Ground-state bootstrap of coupled anharmonic modes

On the whole of ℝ³, with ħ = 1, H = ½(p_x² + p_y² + p_z²) + V and
  V = 2x² + x⁴ − y² + 0.25y⁴ + z² + z⁴ + 0.1x²y² − 0.1xz.
Bound the ground energy E₀ on both sides.

Bounds, including derived ones, are rounded outwards (lower ones down, upper ones up). Widths, growth factors and percentages come from the printed numbers, and keep two significant digits.

The ground state is invariant under y → −y and (x, z) → (−x, −z). The partial derivatives of V are
  V_x = 4x³ + 0.2xy² + 4x − 0.1z
  V_y = 0.2x²y + y³ − 2y
  V_z = 4z³ − 0.1x + 2z
Stationarity, ⟨[H, O]⟩ = 0, gives
  O = xp_x: ⟨p_x²⟩ = 4⟨x⁴⟩ + 0.2⟨x²y²⟩ + 4⟨x²⟩ − 0.1⟨xz⟩
  O = yp_y: ⟨p_y²⟩ = 0.2⟨x²y²⟩ + ⟨y⁴⟩ − 2⟨y²⟩
  O = zp_z: ⟨p_z²⟩ = 4⟨z⁴⟩ − 0.1⟨xz⟩ + 2⟨z²⟩
  O = xp_z − zp_x: −4⟨x³z⟩ − 0.2⟨xy²z⟩ + 4⟨xz³⟩ − 0.1⟨x²⟩ − 2⟨xz⟩ + 0.1⟨z²⟩ = 0
So E₀ = ⟨ε⟩, with ε = 3x⁴ + 0.3x²y² + 0.75y⁴ + 3z⁴ + 4x² − 0.2xz − 2y² + 2z².

Every state has ⟨O†O⟩ ≥ 0, and the ground state also has ⟨O†[H, O]⟩ ≥ 0, as O cannot lower its energy. For O = ∂_x + W, with a polynomial W, these are ⟨P⟩ ≥ 0 and ⟨N⟩ ≥ 0, where
  P = xV_x + W² − W_x, N = ½V_xx − 2WV_x + 0.5|∇W|², and likewise in the other variables.

From below:
  O = ∂_x + 2.3x: P₁ = 4x⁴ + 0.2x²y² + 9.29x² − 0.1xz − 2.3
  O = ∂_y + 0.2y: P₂ = 0.2x²y² + y⁴ − 1.96y² − 0.2
  O = ∂_z + 1.8z: P₃ = 4z⁴ − 0.1xz + 5.24z² − 1.8
  ε − 0.5P₁ − 0.5P₂ − 0.5P₃ = x⁴ + 0.1x²y² + 0.25y⁴ + z⁴ − 0.645x² − 0.1xz − 1.02y² − 0.62z² + 2.15
This equals 0.9 + vᵀGv, where the positive pivots of G's Gaussian elimination show that it is a sum of squares:
  v = (z², y², xz, x², 1), G = [1, 0, 0, −0.1, −0.31; 0, 0.25, 0, 0.05, −0.51; 0, 0, 0.2, 0, −0.05; −0.1, 0.05, 0, 1, −0.3225; −0.31, −0.51, −0.05, −0.3225, 1.25], pivots ≈ 1.0, 0.25, 0.20, 0.98, 0.036
Hence E₀ ≥ 0.9.

From above:
  O = ∂_x + 2.7x: N₄ = −21.6x⁴ − 1.08x²y² − 15.6x² + 0.54xz + 0.1y² + 5.645
  O = ∂_y + 1.1y: N₅ = −0.44x²y² − 2.2y⁴ + 0.1x² + 5.9y² − 0.395
  O = ∂_z + 2.5z: N₆ = −20z⁴ + 0.5xz − 4z² + 4.125
  −ε − 0.204N₄ − 0.344N₅ − 0.226N₆ = 1.4064x⁴ + 0.07168x²y² + 0.0068y⁴ + 1.52z⁴ − 0.852x² − 0.02316xz − 0.05y² − 1.096z² − 1.94795
This equals −2.33 + vᵀGv:
  v = (z², y², xz, x², 1), G = [1.52, 0, 0, −0.03, −0.548; 0, 0.0068, 0, 0.03584, −0.025; 0, 0, 0.06, 0, −0.01158; −0.03, 0.03584, 0, 1.4064, −0.426; −0.548, −0.025, −0.01158, −0.426, 0.38205], pivots ≈ 1.5, 0.0068, 0.060, 1.2, 0.014
Hence E₀ ≤ 2.33.

Give weight 1 to x, y and z and weight 2 to each momentum. Both conditions, for all O up to a total weight, and stationarity, for products of two such O, form a semidefinite program in the moments. Its least and greatest ⟨H⟩ bound E₀, and its duals are checked exactly. The width between the bounds is relative to the zero-point energy, E₀ − min V ≈ 2.79.

constraints | free moments | lower | upper | width | seconds
⟨V⟩ with position moments only | 13 | −1.0001 | none | — | 0.03
weight 2, without ⟨O†[H, O]⟩ ≥ 0 | 12 | 0.96 | none | — | 0.05
weight 2 (13 operators) | 12 | 0.96 | 2.29 | 0.48 | 0.07
weight 3 (32 operators) | 32 | 1.746 | 1.98 | 0.084 | 0.2
weight 4 (71 operators) | 65 | 1.79133 | 1.881 | 0.032 | 0.8
weight 5 (140 operators) | 129 | 1.791998 | 1.7986 | 0.0024 | 11
weight 6 (259 operators) | 225 | 1.792012 | 1.79215 | 4.9×10⁻⁵ | 94

Trial states give E₀ ≤ 1.79226 (Hartree product) and E₀ ≤ 1.792027 (24 oscillator states a variable). The bootstrap's upper bound passes the first at weight 6.

With constraints left out at weight 4, each bound's distance from the opposite end of the best interval, [1.792012, 1.792027], grows by the factor in brackets:

restriction | lower | upper
no O above weight 2 mixes variables | 1.7897 (×3.3) | 1.884 (×1.0)
⟨O†O⟩ only without momenta | 1.25 (×780) | 1.92 (×1.4)
⟨O†O⟩ only to weight 3 | 1.747 (×65) | 1.889 (×1.1)
no O of weight 4 acts on y | 1.747 (×65) | 1.97 (×2.0)
no O of weight 4 acts on z | 1.7907 (×1.9) | 1.890 (×1.1)

The same constraints bound other means. The further columns are uncertified.

mean of | certified at weight 4 | a loose optimum at weight 2, without ⟨O†[H, O]⟩ ≥ 0 | Hartree product state
x² | [0.19623, 0.19710] | 0.22 | 0.20
y² | [1.04, 1.36] | 2.02 | 1.17
z² | [0.23360, 0.23378] | 0.28 | 0.23
x²y² | [0.202, 0.264] | 0.44 | 0.23
y²z² | [0.243, 0.318] | 0.57 | 0.27
xz | [0.001947, 0.001979] | 0.0030 | 0 within 10⁻⁴
x⁴ | [0.11033, 0.11128] | 0.047 | 0.11
p_x² | [1.2736, 1.2790] | 1.15 | 1.28

O = y − 0.08y³ has zero mean, ⟨O[H, O]⟩ ≤ 0.3185 and ⟨O²⟩ ≥ 0.7067, so E₁ − E₀ ≤ 0.451 (diagonalization gives 0.360). The variance of y is at least 1.04, so the dipole sum rule makes its polarizability at least 4 × 1.04² ≥ 4.326. A Gaussian with variances 0.2, 0.79 and 0.23 gives E₀ ≤ 1.930, above the best upper bound by 4.9% of the zero-point energy.